An electron and a repulsive charge in a disc with a magnetic field: local-energy bounds

In effective atomic units, H = ½(−i∇ + A)² + 1/r acts in the 2D continuum region r < 1.5, with ψ = 0 at r = 1.5. The vector potential A_φ = ½r describes a uniform field B = 1. States go as e^(imφ). Bound E, the lowest level with m = 0, from both sides. Levels are counted within that sector.

Bounds, including intermediate ones, are rounded outwards (lower ones down, upper ones up). Gaps and shortfalls come from the printed numbers.

Here ½(m/r + A_φ)² = 0.125r². Since 1/r + 0.125r² ≥ 91/96, and the lowest level without it is at least 1.285, E ≥ 2.232.

Put r = 1.5x and write the radial function as f(x). On 0 < x < 1,
  Hf = [−64x f″ − 64f′ + (192 + 81x³)f]/(288x).
The boundary condition is f(1) = 0. If f > 0 inside, E lies between the extremes of the local energy e = Hf/f (Barta). For e to stay finite, f needs f′(0) = 3f(0) (the cusp) and f″(1) = −f′(1).

For f = a₀ + a₁x + a₂x² + a₃x³ that means 3a₀ − a₁ = 0, a₀ + a₁ + a₂ + a₃ = 0 and a₁ + 4a₂ + 9a₃ = 0, so f = 5 + 15x − 33x² + 13x³ = (1 − x)(5 + 20x − 13x²). Then e = (3776 − 832x + 135x² + 540x³ − 351x⁴)/(480 + 1920x − 1248x²), which is least near x = 0.81 and greatest at x = 0, so 2.73 ≤ E ≤ 118/15.

Degree 4 allows:
  f = (1 − x)(1 + 4x + 3x² − 4x³) = 1 + 3x − x² − 7x³ + 4x⁴,
  f′ = 3 − 2x − 21x² + 16x³,
  f″ = −2 − 42x + 48x²,
  288x·Hf = 832x + 3840x² − 5359x³ + 1011x⁴ − 81x⁵ − 567x⁶ + 324x⁷,
  e = (832 + 4672x − 687x² + 324x³ + 243x⁴ − 324x⁵)/(288 + 1152x + 864x² − 1152x³).
Expand both polynomials in x^j(1 − x)^(5 − j):
j | numerator | denominator | ratio
0 | 832 | 288 | 2.89
1 | 8832 | 2592 | 3.41
2 | 26321 | 8352 | 3.15
3 | 34615 | 11232 | 3.08
4 | 21678 | 6336 | 3.42
5 | 5060 | 1152 | 4.39
The denominators are positive, so f has no other zero and e is a weighted mean of the ratios. Rows 0 and 5, rounded outwards, prove 2.88 ≤ E ≤ 4.40.

Degree 9 does better:
  f = (1 − x)(64 + 256x + 161x² − 190x³ − 158x⁴ + 46x⁵ + 100x⁶ − 54x⁷ + 7x⁸) = 64 + 192x − 95x² − 351x³ + 32x⁴ + 204x⁵ + 54x⁶ − 154x⁷ + 61x⁸ − 7x⁹,
  f′ = 192 − 190x − 1053x² + 128x³ + 1020x⁴ + 324x⁵ − 1078x⁶ + 488x⁷ − 63x⁸,
  f″ = −190 − 2106x + 384x² + 4080x³ + 1620x⁴ − 6468x⁵ + 3416x⁶ − 504x⁷,
  288x·Hf = 61184x + 183936x² − 94976x³ − 304704x⁴ − 92943x⁵ + 464881x⁶ − 276832x⁷ + 64524x⁸ + 3030x⁹ − 12474x¹⁰ + 4941x¹¹ − 567x¹²,
  e = (61184 + 245120x + 150144x² − 154560x³ − 247503x⁴ + 217378x⁵ − 59454x⁶ + 5070x⁷ + 8100x⁸ − 4374x⁹ + 567x¹⁰)/(18432 + 73728x + 46368x² − 54720x³ − 45504x⁴ + 13248x⁵ + 28800x⁶ − 15552x⁷ + 2016x⁸).
Expand both polynomials in x^j(1 − x)^(10 − j):
j | numerator | denominator | ratio
0 | 61184 | 18432 | 3.31944
1 | 856960 | 258048 | 3.32093
2 | 5109504 | 1539360 | 3.31924
3 | 17212992 | 5182272 | 3.32151
4 | 36313329 | 10933632 | 3.32125
5 | 50198152 | 15122304 | 3.31948
6 | 46149131 | 13903488 | 3.31925
7 | 27921598 | 8408448 | 3.32066
8 | 10663693 | 3210912 | 3.32108
9 | 2328244 | 701568 | 3.31863
10 | 221672 | 66816 | 3.31765
Rows 10 and 3, rounded outwards, prove 3.31764 ≤ E ≤ 3.32152. Subdivision sharpens that to 3.31764 ≤ E ≤ 3.32053, with e least at x = 1.

The next level in the sector is Δ ≈ 6.23 higher. Polynomials fitted to flatten e about a numerical solution's energy, checked exactly, give:
degree | lower | upper | gap/Δ | seconds
5 | 3.15 | 3.52 | 0.059 | 0.007
7 | 3.315 | 3.326 | 0.0018 | 0.01
9 | 3.32009 | 3.32029 | 3.2e-5 | 0.02
11 | 3.3201849 | 3.3201875 | 4.2e-7 | 0.02

At E ≈ 3.320 the eigenfunction's series begins 1 + 3x − 1.49x² − 5.48x³ + 0.439x⁴ + 3.48x⁵, and f/64 begins 1 + 3x − 1.48x² − 5.48x³ + 0.5x⁴ + 3.19x⁵. The printed f of degree 9 has ⟨r⟩ ≈ 0.7492, against 0.7492 for the eigenfunction (both uncertified). Its bounds are 4.6e-4 Δ apart, while its mean energy is only 1.4e-9 Δ above E (from unrounded values). The comparison bound falls short of the best upper bound by 0.17 Δ (potential's minimum).

Local-energy bounds on the same level with ∂ψ/∂r = −σψ at r = 1.5:
σ | lower | upper
0 | 1.3028 | 1.3029
0.7 | 1.7948 | 1.7949
7 | 2.9244 | 2.9245
∞ (ψ = 0) | 3.3201 | 3.3202